Exactly solvable pieces for the mixed-spin (2, 1) Heisenberg model on the stacked square-kagome lattice, J = (1, 1, 2/3, 1)

Spins 2 (A sites) and 1 (B sites) sit on the infinite stacked square-kagome lattice (identical layers directly above each other). Its 3D cell has six sites (A1, A2, B1 to B4), and B2(0,1,0) is B2 shifted by (0,1,0) cells. Each cell's 18 bonds form four symmetry classes:
class 1, J₁ = 1: A1–B1, A1–B2(0,1,0), A1–B3, A1–B4(0,1,0), A2–B1(−1,0,0), A2–B2(−1,0,0), A2–B3, A2–B4 (in a layer, making sheets)
class 2, J₂ = 1: B1–B2, B1–B3, B2–B4, B3–B4 (in a layer, making squares)
class 3, J₃ = 2/3: A1–A1(0,0,1), A2–A2(0,0,1) (between layers, making chains)
class 4, J₄ = 1: B1–B1(0,0,1), B2–B2(0,0,1), B3–B3(0,0,1), B4–B4(0,0,1) (between layers, making chains)
H = Σ J Sᵢ·Sⱼ counts each bond once, with ħ = 1. Bound the ground-state energy per site, e.

Decimal bounds are rounded outwards (lower ones down, upper ones up). Gaps and percentages come from the printed numbers.

Let cₖ be the mean of ⟨S·S⟩ over class k. The classes have 4/3, 2/3, 1/3 and 2/3 bonds per site, so e = (4/3)c₁ + (2/3)c₂ + (2/9)c₃ + (2/3)c₄. An operator inequality on a small piece, averaged over its symmetry copies, constrains c₁, c₂, c₃ and c₄ in any state. Minimizing e under such constraints gives a lower bound. A piece's sites are numbered as listed, and a sum of spins shares its letter with its quantum number.

Single bonds allow −3 ≤ c₁ ≤ 2 for spins 1 and 2, −2 ≤ c₂, c₄ ≤ 1 for spins 1 and 1 and −6 ≤ c₃ ≤ 4 for spins 2 and 2, so e ≥ −8, with the optimum c = (−3, −2, −6, −2).

Stars.
(a) On the four-arm star {B1, B2, B3, A1, A2(1,0,0)}, K = S₂+S₃+S₄+S₅ and T = S₁+K give S₁·K = (1/2)T(T+1) − (1/2)K(K+1) − 1, with minimum −7 at (K, T) = (6, 5) (next −6 at (5, 4), then −5 at (4, 3)). Its bonds 1–4, 1–5 (class 1) and 1–2, 1–3 (class 2) give 2c₁ + 2c₂ ≥ −7, which the last optimum's −10 violates.
(b) The four-arm star {B1, B1(0,0,1), B1(0,0,−1), A1, A2(1,0,0)} has the levels of (a). Its bonds 1–4, 1–5 (class 1) and 1–2, 1–3 (class 4) give 2c₁ + 2c₄ ≥ −7, which the last optimum's −10 violates.
(c) On the six-arm star {A1, B1, B3, B2(0,1,0), B4(0,1,0), A1(0,0,1), A1(0,0,−1)}, K = S₂+…+S₇ and T = S₁+K give S₁·K = (1/2)T(T+1) − (1/2)K(K+1) − 3, with minimum −18 at (K, T) = (8, 6) (next −16 at (7, 5), then −14 at (6, 4)). Its bonds 1–2, 1–3, 1–4, 1–5 (class 1) and 1–6, 1–7 (class 3) give 4c₁ + 2c₃ ≥ −18, which the last optimum's −24 violates.
(d) On the six-arm star {B1, B2, B3, B1(0,0,1), B1(0,0,−1), A1, A2(1,0,0)}, K = S₂+…+S₇ and T = S₁+K give S₁·K = (1/2)T(T+1) − (1/2)K(K+1) − 1, with minimum −9 at (K, T) = (8, 7) (next −8 at (7, 6), then −7 at (6, 5)). Its bonds 1–6, 1–7 (class 1), 1–2, 1–3 (class 2) and 1–4, 1–5 (class 4) give 2c₁ + 2c₂ + 2c₄ ≥ −9, which the last optimum's −14 violates.
By (a), (b), (c) and (d), e = (1/9)(2c₁ + 2c₂) + (1/9)(2c₁ + 2c₄) + (1/9)(4c₁ + 2c₃) + (2/9)(2c₁ + 2c₂ + 2c₄) ≥ −7/9 − 7/9 − 2 − 2 = −50/9, now at c = (−5/2, −1, −4, −1).

Simplices.
(e) On the triangle {B1, B3, A1}, T = S₁+S₂+S₃ gives S₁·S₂ + S₁·S₃ + S₂·S₃ = (1/2)T(T+1) − 5, with minimum −5 at T = 0 (next −4 at 1, then −2 at 2). Its bonds 1–3, 2–3 (class 1) and 1–2 (class 2) give 2c₁ + c₂ ≥ −5, which the last optimum's −6 violates.
By (b), (c), (d) and (e), e = (1/18)(2c₁ + 2c₄) + (1/9)(4c₁ + 2c₃) + (5/18)(2c₁ + 2c₂ + 2c₄) + (1/9)(2c₁ + c₂) ≥ −7/18 − 2 − 5/2 − 5/9 = −49/9, now at c = (−2, −1, −5, −3/2).

Complete multipartite pieces gain nothing, as c = (−2, −1, −5, −3/2) still satisfies all 3 inequalities kept for these pieces, which aren't listed here.

Pieces with weighted inner bonds.
(f) On the 7-site piece {A1, A1(0,0,1), A1(0,0,−1), B1, B3, B2(0,1,0), B4(0,1,0)}, K = S₄+S₅, L = S₆+S₇, M = S₂+S₃+K+L and T = S₁+M give S₁·M + S₆·S₇ + S₄·S₅ = (1/2)T(T+1) − (1/2)M(M+1) + (1/2)L(L+1) + (1/2)K(K+1) − 7, with minimum −16 at (K, L, M, T) = (1, 1, 6, 4), (1, 2, 7, 5) and (2, 2, 8, 6) (next −15 at (0, 1, 5, 3) and (0, 2, 6, 4)), up to swapping like groups of sites. Its bonds 1–4, 1–5, 1–6, 1–7 (class 1), 4–5, 6–7 (class 2) and 1–2, 1–3 (class 3) give 4c₁ + 2c₂ + 2c₃ ≥ −16, which the last optimum's −20 violates.
(g) On the 7-site piece {B1, B1(0,0,1), B1(0,0,−1), B2, A2(1,0,0), B3, A1}, K = S₄+S₅, L = S₆+S₇, M = S₂+S₃+K+L and T = S₁+M give 2S₁·M + S₆·S₇ + S₄·S₅ = T(T+1) − M(M+1) + (1/2)L(L+1) + (1/2)K(K+1) − 10, with minimum −16 at (K, L, M, T) = (1, 1, 4, 3), (1, 2, 5, 4) and (2, 2, 6, 5) (next −15 at (1, 3, 6, 5) and (2, 3, 7, 6)), up to swapping like groups of sites. Its bonds 1–5, 1–7, 4–5, 6–7 (class 1), 1–4, 1–6 (class 2) and 1–2, 1–3 (class 4), counted with their weights, give 6c₁ + 4c₂ + 4c₄ ≥ −16, which the last optimum's −22 violates.
By (b), (f) and (g), e = (1/9)(2c₁ + 2c₄) + (1/9)(4c₁ + 2c₂ + 2c₃) + (1/9)(6c₁ + 4c₂ + 4c₄) ≥ −7/9 − 16/9 − 16/9 = −13/3, now at c = (−2, 1/2, −9/2, −3/2).

Trial states give upper bounds.
Put B1, B2, B3 and B4 down and A1 and A2 up, reversing with each step along the third axis. Then 8 of 8, 0 of 4, 2 of 2 and 4 of 4 bonds are antiparallel, so c = (−2, 1, −4, −1) and e ≤ −32/9 < −3.5555.
On each antiparallel bond, with i up and j down, now apply exp(−2iθ SˣᵢSʸⱼ), and write s = sin θ, u = cos θ. These gates commute, and a partner of spin S shortens a site's mean spin by u^(2S). Summing 2S over a site's partners gives m = 16 (A1, A2) and 12 (B1, B2, B3, B4). With g = uᵐ⁻¹, a gated bond's ⟨S·S⟩ is multiplied by gᵢgⱼ + s(gᵢ + gⱼ), and any other's by u^(2S) for each partner that its ends don't share:
  c₁ = −2u²⁶ − 2su¹¹ − 2su¹⁵
  c₂ = u¹⁶
  c₃ = −4u³⁰ − 8su¹⁵
  c₄ = −u²² − 2su¹¹
At s = 0.08, c ≈ (−2.14677, 0.94993, −4.24265, −1.08626) and e ≤ −3.8960.

Each row keeps the pieces above it, except in the last column. Gaps run from the exact fractions above to the −3.8960 of the gated state, relative to its magnitude.
pieces added | inequalities kept for these pieces (the strongest for each left side) | e ≥ | gap | e ≥ from these and single bonds
single bonds | 8 | −8.0000 | 105% | −8.0000
stars | 21 | −5.5556 | 43% | −5.5556
simplices | 1 | −5.4445 | 40% | −6.0000
complete multipartite pieces | 3 | −5.4445 | 40% | −7.0000
pieces with weighted inner bonds | 47 | −4.3334 | 11% | −4.4075
The last column also rests on:
  2c₁ + c₃ + c₄ ≥ −12, from equal weights on the square {B1, A1(0,0,1), B1(0,0,1), A1} (opposite corners first)
  4c₂ ≥ −6, from equal weights on the square {B1, B4, B2, B3} (opposite corners first)
  2c₂ + 2c₄ ≥ −6, from equal weights on the square {B1, B2(0,0,1), B2, B1(0,0,1)} (opposite corners first)
  3c₁ + 2c₂ + 4c₄ ≥ −11, from weights 2 (1–2, 1–3, 1–4, 1–5) and 1 (4–5) on the 5-site piece {B1, B1(0,0,1), B1(0,0,−1), B3, A1}
  for simplices, e = (2/9)c₃ + (2/3)c₄ + (2/3)(2c₁ + c₂) ≥ −4/3 − 4/3 − 10/3 = −6
  for complete multipartite pieces, e = (8/9)c₁ + (2/9)(2c₁ + c₃ + c₄) + (1/18)(4c₂) + (2/9)(2c₂ + 2c₄) ≥ −8/3 − 8/3 − 1/3 − 4/3 = −7
  for pieces with weighted inner bonds, e = (4/27)(−c₂) + (1/27)(3c₁ + 2c₂ + 4c₄) + (1/9)(4c₁ + 2c₂ + 2c₃) + (7/54)(6c₁ + 4c₂ + 4c₄) ≥ −4/27 − 11/27 − 16/9 − 56/27 = −119/27
Of the inequalities kept in all rows together, 61 aren't printed above, as no bound in the table needs them.

So −4.3334 ≤ e ≤ −3.8960. The gated state leaves slack 0.5339 in (b), 0.8275 in (f) and 2.5741 in (g). Multiplied by 1/9, 1/9 and 1/9, that is 14%, 21% and 65% of the gap of 0.4374. With e ≤ −3.8960, single bonds and the lettered inequalities force c₁ ≤ 0.078; c₃ ≤ −1.032; c₄ ≤ 0.156.

Varying J₄ alone also uses:
  2c₄ ≥ −3, from equal weights on the two-arm star {B1, B1(0,0,1), B1(0,0,−1)}
  4c₁ + 2c₂ ≥ −8, from weights 1 (1–2, 1–3, 1–4, 1–5, 2–3, 4–5) on the bow tie {A1, B1, B3, B2(0,1,0), B4(0,1,0)}
The bound is then a broken line:
J₄ | optimal c | e ≥
0 to 1 | (−7/3, 2/3, −4, −7/6) | −32/9 − (7/9)J₄
1 to 2 | (−2, 1/2, −9/2, −3/2) | −10/3 − J₄